Temple and Schur bounds for Fe₄ as a cubane

All 4 sites are Fe³⁺ (s = 5/2). H = Σ J Sᵢ·Sⱼ over 6 bonds (model values, cm⁻¹):
J = 50 on 1–2, 1–3, 3–4
J = 45 on 2–4
J = 25 on 1–4
J = 20 on 2–3
Bound E(S), the lowest energy of total spin S, and find the ground state's spin.

Bounds are rounded outwards (lower ones down, upper ones up), and the squared elements w and the terms of Schur's sum are rounded up. Errors and differences come from the printed numbers.

With S(…) summing spins, H is H₀ = 25 S₁·S₄ + 20 S₂·S₃ + 50 S(1,4)·S(2,3) plus V = −5 S₂·S₄. If S(1,4) and S(2,3) have spins a and b, H₀ has Kambe's levels ε = −12.5 a(a+1) − 15 b(b+1) + 25 S(S+1) − 393.75. Also −5 S₂·S₄ ≥ −5×(5/2)×(5/2) = −31.25.

By Weyl, a sector's nth level is at least its nth ε − 31.25; ρ is this bound for n = 2. Its first Kambe state has ⟨H⟩ = η ≥ E, where each bond of V adds J × projection factors × the dot product of the groups it joins. V's squared elements w to other states follow from 6j symbols, and only nonzero ones are listed. Temple gives E ≥ η − Σw/(ρ − η) if η < ρ. The Schur complement gives E ≥ L if L < ρ and Σ w/(ε − 31.25 − L) ≤ η − L.

S = 0, 6 multiplets: (a, b) = (5, 5) at ε = −1218.75, (4, 4) at −943.75, (3, 3) at −723.75, (2, 2) at −558.75, …
  η = −1218.75 − 5×(1/2)×(1/2)×(−30) = −1181.25, and ρ = −975.
  To (4, 4) at −943.75: w = 5²×275/144 < 47.7431
  Temple: E ≥ −1181.25 − 47.7431/206.25 ≥ −1181.482.
  Schur: L = −1181.482 works, as 47.7431/206.482 ≤ 0.231222 ≤ 0.232.

S = 1, 15 multiplets: (a, b) = (5, 5) at ε = −1168.75, (4, 5) at −1043.75, (5, 4) at −1018.75, (4, 4) at −893.75, …
  η = −1168.75 − 5×(1/2)×(1/2)×(−29) = −1132.5, and ρ = −1075.
  To (4, 5) at −1043.75: w = 5²×3/8 = 9.375
  To (5, 4) at −1018.75: w = 5²×3/8 = 9.375
  To (4, 4) at −893.75: w = 5²×11/6 < 45.834
  Temple: E ≥ −1132.5 − 64.584/57.5 ≥ −1133.624.
  Schur: L = −1132.995 works, as 9.375/57.995 + 9.375/82.995 + 45.834/207.995 ≤ 0.16166 + 0.11296 + 0.22037 = 0.49499 ≤ 0.495.

Diagonalization certifies −1181.431986 ≤ E(0) ≤ −1181.431985. Errors from that upper end, relative to η − E ≈ −1181.25 + 1181.431985 = 0.181985, with Schur and Ritz keeping the lowest Kambe states exactly:
  Weyl: ≥ −1250 (37678%)
  Temple: ≥ −1181.482 (27%)
  1 state: ≥ −1181.482 (27%), ≤ −1181.25 (100%)
  2 states: ≥ −1181.432011 (0.014%), ≤ −1181.43175 (0.13%)
With the true second level, about −919.324, in place of ρ, Temple's formula would give −1181.25 − 47.7431/261.926 ≈ −1181.43228, an error of 0.16%.

For other spins Weyl gives E(2) ≥ −1100 from (5, 5), E(3) ≥ −950 from (5, 5), E(4) ≥ −750 from (5, 5), and no less for the rest. So S = 0 is lowest, by between −1132.995 + 1181.431985 = 48.436985 and −1132.5 + 1181.431986 = 48.931986 cm⁻¹.